Two-electron density-matrix bounds for SnH at 2.1 Å, (5e, 5o)

The bond is stretched from 1.79 to 2.1 Å. H is the Coulomb Hamiltonian of 5 electrons in the 5 natural orbitals of a ²B₂ CASSCF/def2-SVP (core potential on Sn) solution, with 9 inner orbitals (4 a₁, 1 a₂, 2 b₁, 2 b₂) kept full. This finite model is defined by its integrals in double precision, and its lower bounds say nothing about the continuum.

Orbitals (C2v labels; main atomic weights):
1 (a₁): σ; Sn 5s 83%, H 1s 15%
2 (a₁): σ; Sn 5p 46%, H 1s 42%
3 (b₂): Sn 5pπ
4 (a₁): σ*; Sn 5p 51%, H 1s 43%
5 (b₁): Sn 5pπ

The determinant Φ with occupations |22100⟩ and unpaired spins up lies at −213.8770 hartree. E is H's lowest doublet eigenvalue, in millihartree (mEh) from there, and −E will be called the correlation energy. How closely does each positivity condition bound E, and what does it forbid?

Energy bounds are rounded outwards (lower ones down, upper ones up). The gaps and percentages that follow come from the printed numbers, and are rounded down where marked ≥.

⟨H⟩ is linear in the one- and two-electron density matrices (the moments), so its minimum under conditions that every state obeys is a lower bound, here certified in interval arithmetic. The minimizing moments are called the optimum. With annihilators a, occupations n = a†a and their total N, ⟨B†B⟩ ≥ 0 for any linear combination B of monomials aa (D), a†a† (Q) or a†a (G). For aaa (T1) or a†aa (T2), the three-electron terms cancel in ⟨B†B + BB†⟩ ≥ 0. With S_z = S = 1/2, the sum rules are ⟨X(N↑ − 3)⟩ = ⟨X(N↓ − 2)⟩ = ⟨XS₊⟩ = 0 for X = 1 or a†a. They fix 3 ↑↑, 6 ↑↓ and 1 ↓↓ electron pairs, and 1, 6 and 3 hole pairs. The 165 distinct moments fill blocks of these sizes.
operators | A₁ | A₂ | B₁ | B₂
D, Q, ΔS_z = 0 | 11 | 2 | 6 | 6
D, Q, ΔS_z = ±1 | 3 | 1 | 3 | 3
G, ΔS_z = 0 | 22 | 4 | 12 | 12
G, ΔS_z = ±1 | 11 | 2 | 6 | 6
T1, ΔS_z = ±1/2 | 15 | 9 | 13 | 13
T1, ΔS_z = ±3/2 | 1 | 3 | 3 | 3
T2, ΔS_z = ±1/2 | 60 | 27 | 44 | 44
T2, ΔS_z = ±3/2 | 15 | 9 | 13 | 13

H couples Φ by V = 113 mEh to a function with occupations |20120⟩ that lies Δ = 681 above it, so those two alone reach about Δ/2 − √(V² + Δ²/4) = −18. Full CI (18 ²B₂ functions) gives a state Ψ with the leading weights |22100⟩ 0.944, |20120⟩ 0.025, |11102⟩ 0.0098, |02102⟩ 0.0071, |11120⟩ 0.0048, |20102⟩ 0.0040 and occupations 1.966, 1.924, 1.000, 0.067, 0.043. Ψ proves E ≤ −37.7955 and is numerically exact, so a lower bound's gap to that is its own slack. Among cheaper upper bounds, CISD (13 functions) gives −36.92 and CISDT (17 functions) gives −37.02, with excitations counted by orbital occupations.

In the ladder, Pauli caps each spin orbital at one electron. An eigenvalue is the least value of a condition's mean square over B with coefficients of norm 1, and the last column has those below −10⁻⁵ of the next two conditions, at each optimum.
conditions | E ≥ | gap | gap over −E | seconds | eigenvalues
D | −932 | 894.2045 | 2366% | 0.05 | Q −1.5, G −3.8
D+Pauli | −579 | 541.2045 | 1432% | 0.06 | Q −0.98, G −2.3
DQ | −51.82 | 14.0245 | 37% | 0.09 | G −0.043, T1 −0.035
DG | −42.24 | 4.4445 | 12% | 0.1 | Q −0.029, T1 −0.031
DQG | −38.728 | 0.9325 | 2.5% | 0.2 | T1 −0.0032, T2 −0.0047
DQG+T1 | −37.8846 | 0.0891 | 0.24% | 0.3 | T2 −0.00040
DQG+T2 | −37.7960 | 0.0005 | 0.0013% | 0.9 | –
DQG+T1+T2 | −37.7958 | 0.0003 | 0.00079% | 1.1 | –

D alone lets orbital 2 [σ] hold 2.42 electrons, and Pauli closes 39% of the D gap.

The D+Pauli optimum violates Q, for example on orbitals 1, 2 [σ]. Take B₁ = a†₂↑a†₂↓ and B₂ = a†₁↑a†₁↓.
rounded mean of | Ψ | D+Pauli
B₁†B₁ = (1−n₂↑)(1−n₂↓) = 1 − n₂↑ − n₂↓ + n₂↑n₂↓ | 0.030 | 0.378
B₂†B₂ = (1−n₁↑)(1−n₁↓) = 1 − n₁↑ − n₁↓ + n₁↑n₁↓ | 0.009 | 0.303
B₁†B₂ = a₂↓a₂↑a†₁↑a†₁↓ = a†₁↑a†₁↓a₂↓a₂↑ | 0.011 | −1.130
In the last column the cross term's size exceeds the Cauchy–Schwarz limit √(0.378×0.303) = 0.338. For B = B₁ + B₂, ⟨B†B⟩ = 0.378 + 0.303 − 2×1.130 = −1.579, against 0.061 in Ψ. In all, Q closes 97% of the D+Pauli gap. Imposing this 2×2 block alone gives E ≥ −507, or 14% of the gain from Q. All of Q on these 2 orbitals gives E ≥ −404, or 33% of that gain.

The DQ optimum violates G, for example on orbital 3 [Sn 5pπ]. For B = a†₃↑a₃↓, B†B = (1−n₃↑)n₃↓ = n₃↓ − n₃↑n₃↓ has the mean 0.002 in Ψ, but −0.022 in that optimum. In all, G closes 93% of the DQ gap. Imposing this inequality alone gives E ≥ −51.17, or 5.0% of the gain from G.

The DG optimum violates Q, for example on orbitals 1, 2 [σ] and 4 [σ*]. Take B₁ = a†₄↑a†₄↓, B₂ = a†₂↑a†₂↓ and B₃ = a†₁↑a†₁↓.
rounded mean of | Ψ | DG
B₁†B₁ = (1−n₄↑)(1−n₄↓) = 1 − n₄↑ − n₄↓ + n₄↑n₄↓ | 0.965 | 0.958
B₂†B₂ = (1−n₂↑)(1−n₂↓) = 1 − n₂↑ − n₂↓ + n₂↑n₂↓ | 0.030 | 0.033
B₃†B₃ = (1−n₁↑)(1−n₁↓) = 1 − n₁↑ − n₁↓ + n₁↑n₁↓ | 0.009 | 0.011
B₁†B₂ = a₄↓a₄↑a†₂↑a†₂↓ = a†₂↑a†₂↓a₄↓a₄↑ | −0.156 | −0.166
B₁†B₃ = a₄↓a₄↑a†₁↑a†₁↓ = a†₁↑a†₁↓a₄↓a₄↑ | −0.038 | −0.081
B₂†B₃ = a₂↓a₂↑a†₁↑a†₁↓ = a†₁↑a†₁↓a₂↓a₂↑ | 0.011 | 0.001
For B = B₁ + 3B₂ + 3B₃, the last column gives ⟨B†B⟩ = 0.958 + 9×0.033 + 9×0.011 − 6×0.166 − 6×0.081 + 18×0.001 = −0.110, against 0.350 in Ψ. In all, Q closes 79% of the DG gap. Imposing this 3×3 block alone gives E ≥ −42.05, or 5.4% of the gain from Q. All of Q on these 3 orbitals gives E ≥ −40.80, or 41% of that gain.

The DQG optimum violates T1, for example on orbitals 1, 2 [σ], 4 [σ*] and 5 [Sn 5pπ]. Take B₁ = a₅↓a₄↑a₁↓ and B₂ = a₅↑a₂↓a₁↓ (braces are anticommutators).
rounded mean of | Ψ | DQG
{B₁†, B₁} = n₁↓n₄↑n₅↓ + (1−n₁↓)(1−n₄↑)(1−n₅↓) = 1 − n₁↓ − n₄↑ − n₅↓ + n₁↓n₄↑ + n₁↓n₅↓ + n₄↑n₅↓ | 0.0002 | −0.0002
{B₂†, B₂} = n₁↓n₂↓n₅↑ + (1−n₁↓)(1−n₂↓)(1−n₅↑) | 0.0000 | −0.0003
{B₁†, B₂} = [n₁↓ + (1−n₁↓)]a†₄↑a†₅↓a₅↑a₂↓ = a†₄↑a†₅↓a₅↑a₂↓ | 0.0000 | −0.0013
The last column's −0.0003 for B₂ is already impossible, and the cross term makes it worse. For B = B₁ + B₂, ⟨B†B + BB†⟩ = −0.0002 − 0.0003 − 2×0.0013 = −0.0031, against 0.0002 in Ψ. In all, T1 closes 90% of the DQG gap. Imposing this 2×2 block alone gives E ≥ −38.709, or 2.3% of the gain from T1. All of T1 on these 4 orbitals gives E ≥ −37.9790, or 89% of that gain.

The DQG optimum violates T2, for example on orbitals 1, 2 [σ], 4 [σ*] and 5 [Sn 5pπ]. Take B₁ = a†₂↑a₅↑a₄↓, B₂ = a†₄↑a₅↑a₂↓ and B₃ = a†₄↑a₅↑a₁↓.
rounded mean of | Ψ | DQG
{B₁†, B₁} = (1−n₂↑)n₄↓n₅↑ + n₂↑(1−n₄↓)(1−n₅↑) = n₂↑ − n₂↑n₄↓ − n₂↑n₅↑ + n₄↓n₅↑ | 0.9469 | 0.9501
{B₂†, B₂} = n₂↓(1−n₄↑)n₅↑ + (1−n₂↓)n₄↑(1−n₅↑) | 0.0409 | 0.0348
{B₃†, B₃} = n₁↓(1−n₄↑)n₅↑ + (1−n₁↓)n₄↑(1−n₅↑) | 0.0133 | 0.0127
{B₁†, B₂} = −[n₅↑ + (1−n₅↑)]a†₄↑a†₄↓a₂↓a₂↑ = −a†₄↑a†₄↓a₂↓a₂↑ | 0.1562 | 0.1575
{B₁†, B₃} = [n₅↑ + (1−n₅↑)]a†₄↑a†₄↓a₂↑a₁↓ = a†₄↑a†₄↓a₂↑a₁↓ | −0.0492 | −0.0425
{B₂†, B₃} = [(1−n₄↑)n₅↑ − n₄↑(1−n₅↑)]a†₂↓a₁↓ = −(n₄↑ − n₅↑)a†₂↓a₁↓ | −0.0208 | −0.0187
For B = B₁ − 7B₂ − 6B₃, the last column gives ⟨B†B + BB†⟩ = 0.9501 + 49×0.0348 + 36×0.0127 − 14×0.1575 + 12×0.0425 − 84×0.0187 = −0.1533, against 0.0862 in Ψ. In all, T2 closes 99.9% of the DQG gap. Imposing this 3×3 block alone gives E ≥ −38.718, or 1.1% of the gain from T2. All of T2 on these 4 orbitals gives E ≥ −37.8834, or 91% of that gain.

The DQG+T1 optimum violates T2, for example on orbitals 1, 2 [σ]. Take B₁ = a†₁↑a₂↓a₁↓ and B₂ = a†₂↑a₂↓a₁↓.
rounded mean of | Ψ | DQG+T1
{B₁†, B₁} = (1−n₁↑)n₁↓n₂↓ + n₁↑(1−n₁↓)(1−n₂↓) = n₁↑ − n₁↑n₁↓ − n₁↑n₂↓ + n₁↓n₂↓ | 0.000347 | 0.000510
{B₂†, B₂} = n₁↓(1−n₂↑)n₂↓ + (1−n₁↓)n₂↑(1−n₂↓) | 0.000298 | 0.000465
{B₁†, B₂} = −[n₁↓n₂↓ − (1−n₁↓)(1−n₂↓)]a†₂↑a₁↑ = (1 − n₁↓ − n₂↓)a†₂↑a₁↑ | −0.000269 | −0.000508
In the last column the cross term's size exceeds the Cauchy–Schwarz limit √(0.000510×0.000465) = 0.000487. For B = B₁ + B₂, ⟨B†B + BB†⟩ = 0.000510 + 0.000465 − 2×0.000508 = −0.000041, against 0.000107 in Ψ. In all, T2 closes 99.7% of the DQG+T1 gap. Imposing this 2×2 block alone gives E ≥ −37.8843, or 0.3% of the gain from T2. All of T2 on these 2 orbitals gives E ≥ −37.8843, or 0.3% of that gain.

The optima's moments, here and above, are uncertified. In this selection, n with no arrow counts both spins, and S is an orbital's spin.
rounded mean of | Ψ | DQG+T1+T2 | DQG+T1 | DQG | DQ
n₁ | 1.966 | 1.966 | 1.966 | 1.963 | 1.936
n₂ | 1.924 | 1.924 | 1.923 | 1.921 | 1.909
n₃ | 1.000 | 1.000 | 1.000 | 1.000 | 1.009
n₄ | 0.067 | 0.067 | 0.067 | 0.068 | 0.068
n₅ | 0.043 | 0.043 | 0.044 | 0.048 | 0.078
a†₄↑a†₄↓a₂↓a₂↑ | −0.156 | −0.156 | −0.157 | −0.157 | −0.200
a†₅↑a†₅↓a₁↓a₁↑ | −0.086 | −0.086 | −0.086 | −0.090 | −0.168
a†₅↑a†₅↓a₂↓a₂↑ | −0.063 | −0.063 | −0.063 | −0.067 | −0.057
S₁·S₂ | −0.011 | −0.011 | −0.011 | −0.008 | 0.002

So −37.7958 ≤ E ≤ −37.7955. CISD provably holds at least 36.92/38.728 ≥ 95.3% of the correlation energy by DQG, and 36.92/37.7958 ≥ 97.6% by DQG+T1+T2.